Particular solutions in a convex hexagon

The vertices are A(0, 0), B(5, 0), C(7, 2), D(6, 5), E(3, 5) and F(0, 3), anticlockwise. Enclose the lowest eigenvalues of the continuum −∇² with hard walls.

Bounds are rounded outwards (lower ones down, upper ones up), and the relative error ε is rounded up.

In polar coordinates about a corner, with θ = 0 on the next side and continuous across the polygon, write [ν] = J_ν(0.837r) sin νθ. If ν is a multiple of 180°/angle, this vanishes on both adjacent sides. The sum u of the terms below solves −∇²u = 0.837²u exactly, and is fitted to be small on the walls. Every fit starts from an accurate finite-element estimate of the level.

corner | angle | terms | r, θ at (3.5, 2.5) | value there
A | 90° | −10.6[2] − 14.6[4] | 4.301, 35.5° | −6.4291
B | 135° | 1.31[4/3] − 0.22[8/3] − 4.72[4] | 2.915, 76.0° | 0.9783
C | 116.57° | 0.75[1.544] − 12.3[3.088] − 6.02[4.633] | 3.536, 63.4° | 1.6673
D | 108.43° | 2.54[1.660] − 1.78[3.320] | 3.536, 45.0° | 1.0027
E | 146.31° | 1.97[1.230] − 3.96[2.461] + 5.71[3.691] | 2.550, 67.6° | 0.4890
F | 123.69° | 2.74[1.455] − 7.76[2.911] − 5.63[4.366] | 3.536, 81.9° | 3.2855

side | u at its midpoint, corner by corner | proved bound on its size along the side
AB | 3.6560 − 0.3148 − 1.6314 − 1.7168 = −0.0070 | 0.017
BC | −3.5935 + 1.0388 + 0.6480 + 1.9139 = 0.0072 | 0.0091
CD | −2.0412 − 0.5674 + 2.9870 − 0.3749 = 0.0035 | 0.020
DE | 2.8241 + 0.5347 − 4.1488 + 0.7874 = −0.0026 | 0.013
EF | −0.0002 + 0.417 − 0.233 − 0.176 ≈ 0.008 | 0.025
FA | −1.3964 + 1.9661 − 1.0392 + 0.4794 = 0.0099 | 0.011

On the disc of radius 2.35 about (3.5, 2.5), the angular mean of u is 0.994 J₀(0.837r), whose square integrates to 0.994²π×2.35²(J₀² + J₁²), with J₀ = 0.243 and J₁ = 0.579 at the rim. So ‖u‖ ≥ 2.59. Then ε = (wall maximum)√area/‖u‖ ≤ 0.025√28.5/2.59 ≤ 0.052, and Moler–Payne puts a level between 0.837²/(1 ± ε), in [0.665, 0.739]. It is λ₁, since finite elements prove λ₂ ≥ 1.44. Longer sums, with the wavenumber refitted, give:

terms | relative error ε | lower | upper | time
24 | 0.0015 | 0.7009 | 0.7031 | 0.3 s
32 | 4.8×10⁻⁵ | 0.702002 | 0.702070 | 0.3 s
40 | 2.3×10⁻⁶ | 0.7020345 | 0.7020379 | 0.2 s
48 | 1.3×10⁻⁷ | 0.70203610 | 0.70203629 | 0.3 s

With one corner left out and all 40 terms placed at the others, ε is 0.017 without E (ν = 1.230), 0.015 without B (ν = 4/3), 0.0078 without F (ν = 1.455), 0.0054 without C (ν = 1.544), 0.0033 without D (ν = 1.660) and 1.4×10⁻⁵ without A (ν = 2).

Higher levels are enclosed in the same way, and numbered by finite-element bounds on their neighbours.

level | the one before ≤ | the next ≥ | ε, 48 terms | enclosure
2 | 0.703 | 2.05 | 7.3×10⁻⁷ | 1.4545222 to 1.4545244
3 | 1.46 | 2.49 | 3.2×10⁻⁷ | 2.0707765 to 2.0707780
4 | 2.08 | 3.13 | 6.2×10⁻⁷ | 2.5293888 to 2.5293920